Binary alloy on the A15 lattice, with V₁, V₂, V₃, V₄, ε_A and ε_B

The infinite A15 lattice has sites (0,0,0), (2,2,2) of type A and (0,2,−1), (2,−1,0), (2,1,0), (0,2,1), (−1,0,2), (1,0,2) of type B, repeated with periods (4,0,0), (0,4,0) and (0,0,4), with metric R² = x² + y² + z². Each site has an occupation n = 0 or 1, and H = Σ V nᵢnⱼ, counting each pair once, with couplings labelled by symmetry class. A solute atom also costs ε_A on type A and ε_B on type B. A solute atom has n = 1, and a host atom n = 0.

class | R² | example | pairs per site
1 | 4 | (2,−1,0) to (2,1,0), B–B | 3/4
2 | 5 | (0,0,0) to (2,1,0), A–B | 3
3 | 6 | (2,1,0) to (0,2,1), B–B | 3
4 | 12 | (0,0,0) to (2,2,2), A–A | 1

Bound the least energy per site E₀ at each concentration θ from 0 to 1, for (V₁, V₂, V₃, V₄, ε_A, ε_B) = (10, 7, −2, 2, 3, 0), (10, 7, 2, 1, 0, 4) and (12, 13, 6, −5, 12, 0).

With spatial averages θ = ⟨n⟩ and P = ⟨nᵢnⱼ⟩, the energy per site is E = (3/4)V₁P₁ + 3V₂P₂ + 3V₃P₃ + V₄P₄ + (1/4)ε_A θ_A + (3/4)ε_B θ_B. An inequality that holds in every state of a small cluster can be averaged over all the cluster's symmetry images. That makes it a linear constraint on these moments in any configuration, periodic or not. Below, a, b, c, … are the values on a cluster's sites, in order, and brackets give the classes of their pairs. Coexisting domains of two structures attain the chord between their points (θ, E). Kanamori's method proves a chord to be E₀ by writing E minus the chord as a sum of nonnegative terms. Overall θ = (θ_A + 3θ_B)/4.

For (10, 7, −2, 2, 3, 0), E = (3/4)θ_A + (15/2)P₁ + 21P₂ − 6P₃ + 2P₄. A search of periodic cells suggests these structures, with moments (θ_A, θ_B, P₁, P₂, P₃, P₄):
I: the pure host; (0, 0, 0, 0, 0, 0); θ = 0, E = 0
II: solute atoms only where x − y + z ≡ 3 mod 4 (8-site cell, space group R32); (0, 1/2, 0, 0, 1/4, 0); θ = 3/8, E = −3/2
III: host atoms on type A and solute atoms on type B; (0, 1, 1, 0, 1, 0); θ = 3/4, E = 3/2
IV: host atoms only where 2x + y ≡ 0 mod 4 (8-site cell, space group Pm-3); (1/2, 1, 1, 1/2, 1, 0); θ = 7/8, E = 99/8
V: the pure solute; (1, 1, 1, 1, 1, 1); θ = 1, E = 101/4

On the triangle a (2,−1,0), b (2,1,0), c (1,0,2) [types BBB; ab in class 1; ac, bc in 3], the integer N = a+b−c has ⟨N⟩ = θ_B and ⟨N²⟩ = 3θ_B + 2P₁ − 4P₃, so N(N−1) ≥ 0 gives L₁ = θ_B + P₁ − 2P₃ ≥ 0.
Chord I–II is exact, as E + 4θ = 3L₁ + (7/4)θ_A + (9/2)P₁ + 21P₂ + 2P₄ ≥ 0.
On the triangle a (2,−1,0), b (0,0,0), c (2,1,0) [types BAB; ac in 1; ab, bc in 2], (a+b+c−1)(a+b+c−2) ≥ 0 gives L₂ = 1 − θ_A − 2θ_B + P₁ + 2P₂ ≥ 0.
Chord II–III is exact, as E − (8θ − 9/2) = 3L₁ + (9/2)L₂ + (13/4)θ_A + 12P₂ + 2P₄ ≥ 0.
On (0,0,0), (2,1,0) [types AB; in class 2], L₃ = ⟨(1−a)(1−b)⟩ = 1 − θ_A − θ_B + P₂ ≥ 0.
On (2,1,0), (0,2,1) [types BB; in class 3], L₄ = ⟨(1−a)(1−b)⟩ = 1 − 2θ_B + P₃ ≥ 0.
Chord III–IV is exact, as E − (87θ − 255/4) = (15/2)L₁ + 21L₃ + 9L₄ + (135/4)(1 − θ_B) + 2P₄ ≥ 0.
On (0,0,0), (2,2,2) [types AA; in class 4], L₅ = ⟨(1−a)(1−b)⟩ = 1 − 2θ_A + P₄ ≥ 0.
Chord IV–V is exact, as E − (103θ − 311/4) = (15/2)L₁ + 21L₃ + 9L₄ + 2L₅ + (183/4)(1 − θ_B) ≥ 0.

The formation energies E − (101/4)θ are −351/32 (II), −279/16 (III) and −311/32 (IV). A linear program at fixed θ also bounds E₀, starting from the range that the one-site moments leave each term alone (Fréchet's inequalities). The table gives its bound at the θ of II, III and IV as larger clusters are admitted, and the worst gap there, relative to the 411/32 by which III beats a random arrangement with the same θ, which has E = 459/32.

θ | 3/8 | 3/4 | 7/8 | gap
each term alone (Fréchet) | −3 | 3/2 | 99/8 | 12%
plus L on ≤ 3 sites | −3/2 | 3/2 | 99/8 | 0

For (10, 7, 2, 1, 0, 4), E = 3θ_B + (15/2)P₁ + 21P₂ + 6P₃ + P₄. The candidates are:
I: θ = 0, E = 0
VI: solute atoms only where 2x + z ≡ 2 mod 4 (8-site cell, space group Pm-3); (1/2, 0, 0, 0, 0, 0); θ = 1/8, E = 0
VII: solute atoms on type A and host atoms on type B; (1, 0, 0, 0, 0, 1); θ = 1/4, E = 1
VIII: solute atoms only at (0,2,−3), (4,2,−3), (3,0,−2), (−1,4,−2), (3,4,−2), (4,−2,−1), (0,6,−1), (2,−3,0), (6,−1,0), (0,0,0), (−2,3,0), (2,3,0), (6,3,0), (2,7,0), (4,2,1), (−3,0,2), (3,0,2), (7,0,2), (−6,2,2), (−3,4,2), (1,4,2), (0,−2,3), (4,−2,3), (0,2,3), (0,6,3), (2,−3,4), (−2,−1,4), (2,1,4), (−2,3,4), (−1,0,6), (3,0,6), (0,2,7), with periods (4,4,4), (8,0,−8), (0,8,−8) (96-site cell, space group P321); (1/12, 5/12, 0, 0, 1/6, 0); θ = 1/3, E = 9/4
II: θ = 3/8, E = 3
IX: host atoms only at (1,0,−2), (2,2,−2), (−2,−1,0), (0,0,0), (4,0,0), (0,4,0), (2,5,0), (0,2,1), (2,−2,2), (3,0,2), (−2,2,2), (2,2,2), (0,−2,3), (0,0,4), with periods (4,4,4), (4,−4,4), (−4,4,4) (32-site cell, space group I-43d); (0, 3/4, 1/2, 0, 1/2, 0); θ = 9/16, E = 9
III: θ = 3/4, E = 33/2
IV: θ = 7/8, E = 27
V: θ = 1, E = 77/2

Chord I–VI is exact, as E = 3θ_B + (15/2)P₁ + 21P₂ + 6P₃ + P₄ ≥ 0.
On a (0,0,0), b (2,1,0), c (0,2,1), d (1,0,2), e (2,2,2) [types ABBBA; ab, ac, ad, be, ce, de in 2; bc, bd, cd in 3; ae in 4], N = a+b+c+d+e has ⟨N⟩ = 2θ_A + 3θ_B and ⟨N²⟩ = 2θ_A + 3θ_B + 12P₂ + 6P₃ + 2P₄, so (N−1)(N−2) ≥ 0 gives L₆ = 1 − 2θ_A − 3θ_B + 6P₂ + 3P₃ + P₄ ≥ 0.
Chord VI–VII is exact, as E − (8θ − 1) = L₆ + (15/2)P₁ + 15P₂ + 3P₃ ≥ 0.
On the tetrahedron a (2,−1,0), b (0,0,0), c (2,1,0), d (1,0,2) [types BABB; ac in 1; ab, bc, bd in 2; ad, cd in 3], N = a+b+c+d has ⟨N⟩ = θ_A + 3θ_B and ⟨N²⟩ = θ_A + 3θ_B + 2P₁ + 6P₂ + 4P₃, so (N−1)(N−2) ≥ 0 gives L₇ = 1 − θ_A − 3θ_B + P₁ + 3P₂ + 2P₃ ≥ 0.
On a (2,−1,0), b (0,0,0), c (4,0,0), d (2,1,0), e (1,0,2), f (2,2,2) [types BAABBA], add these lines, whose means follow the arrows:
  −(b + f) → −2θ_A
  −(a + d) → −2θ_B
  ad → P₁
  ab + ac + bd + be + cd + df + ef → 7P₂
  bf → P₄
  af − ce → 0, in a further class 5, with R² = 13
Over 2⁶ states the least sum is −1, so L₈ = 1 − 2θ_A − 2θ_B + P₁ + 7P₂ + P₄ ≥ 0.
Chord VII–VIII is not proved: E − (15θ − 45/16) = (3/4)L₆ + (15/8)L₇ + (3/16)L₈ + (87/16)P₁ + (153/16)P₂ + (1/16)P₄ ≥ 0 falls 1/16 short, at moments (1/8, 3/8, 0, 0, 1/8, 0) for which no structure was found.
Chord VIII–II is exact, as E − (18θ − 15/4) = 3L₇ + (3/4)L₈ + (15/4)P₁ + (27/4)P₂ + (1/4)P₄ ≥ 0.
On a (2,−1,0), b (0,0,0), c (4,0,0), d (2,1,0), e (1,0,2), f (3,0,2) [types BAABBB], add:
  −(b + c) → −2θ_A
  −2(a + d + e + f) → −8θ_B
  ad + ef → 2P₁
  ab + ac + bd + be + cd + cf → 6P₂
  ae + af + de + df → 4P₃
Over 2⁶ states the least sum is −3, so L₉ = 3 − 2θ_A − 8θ_B + 2P₁ + 6P₂ + 4P₃ ≥ 0.
Chord II–IX is exact, as E − (32θ − 9) = 4L₂ + (1/2)L₈ + (3/2)L₉ + (1/2)P₂ + (1/2)P₄ ≥ 0.
On (0,0,0), (2,1,0), (0,2,1) [types ABB; ab, ac in 2; bc in 3], (a+b+c−1)(a+b+c−2) ≥ 0 gives L₁₀ = 1 − θ_A − 2θ_B + 2P₂ + P₃ ≥ 0.
Chord IX–III is exact, as E − (40θ − 27/2) = (15/2)L₂ + (7/2)L₄ + (5/2)L₁₀ + P₂ + P₄ ≥ 0.
Chord III–IV is exact, as E − (84θ − 93/2) = (15/2)L₁ + 21L₃ + 21L₄ + (9/2)(1 − θ_B) + P₄ ≥ 0.
Chord IV–V is exact, as E − (92θ − 107/2) = (15/2)L₁ + 21L₃ + 21L₄ + L₅ + (21/2)(1 − θ_B) ≥ 0.
The formation energies E − (77/2)θ are −77/16 (VI), −69/8 (VII), −127/12 (VIII), −183/16 (II), −405/32 (IX), −99/8 (III) and −107/16 (IV).

For (12, 13, 6, −5, 12, 0), E = 3θ_A + 9P₁ + 39P₂ + 18P₃ − 5P₄. The candidates are:
I: θ = 0, E = 0
VII: θ = 1/4, E = −2
IX: θ = 9/16, E = 27/2
III: θ = 3/4, E = 27
V: θ = 1, E = 64

On the sites of L₅, L₁₁ = ⟨a(1−b)⟩ = θ_A − P₄ ≥ 0.
Chord I–VII is exact, as E + 8θ = 5L₁₁ + 6θ_B + 9P₁ + 39P₂ + 18P₃ ≥ 0.
On a (2,−1,0), b (0,0,0), c (2,1,0), d (1,0,2), e (3,0,2), f (2,2,2) [types BABBBA], add:
  −(b + f) → −2θ_A
  −2(a + c + d + e) → −8θ_B
  ac + de → 2P₁
  2(ab + ef) + bc + bd + cf + df → 8P₂
  ad + ae + cd + ce → 4P₃
  −bf → −P₄
Over 2⁶ states the least sum is −3, so L₁₂ = 3 − 2θ_A − 8θ_B + 2P₁ + 8P₂ + 4P₃ − P₄ ≥ 0.
Chord VII–IX is exact, as E − ((248/5)θ − 72/5) = (3/5)L₂ + (6/5)L₁₀ + (4/5)L₁₁ + (21/5)L₁₂ + (9/5)P₂ ≥ 0.
On the sites of L₇, N = a+b+c+d has ⟨N⟩ = θ_A + 3θ_B and ⟨N²⟩ = θ_A + 3θ_B + 2P₁ + 6P₂ + 4P₃, so (N−2)(N−3) ≥ 0 gives L₁₃ = 3 − 2θ_A − 6θ_B + P₁ + 3P₂ + 2P₃ ≥ 0.
Chord IX–III is exact, as E − (72θ − 27) = 2L₂ + 4L₁₀ + 5L₁₁ + 7L₁₃ + 6P₂ ≥ 0.
Chord III–V is exact, as E − (148θ − 84) = 9L₁ + 39L₃ + 36L₄ + 5L₁₁ + 9(1 − θ_B) ≥ 0.
The formation energies E − 64θ are −18 (VII), −45/2 (IX) and −21 (III).

The searches whose results were kept took 2 s.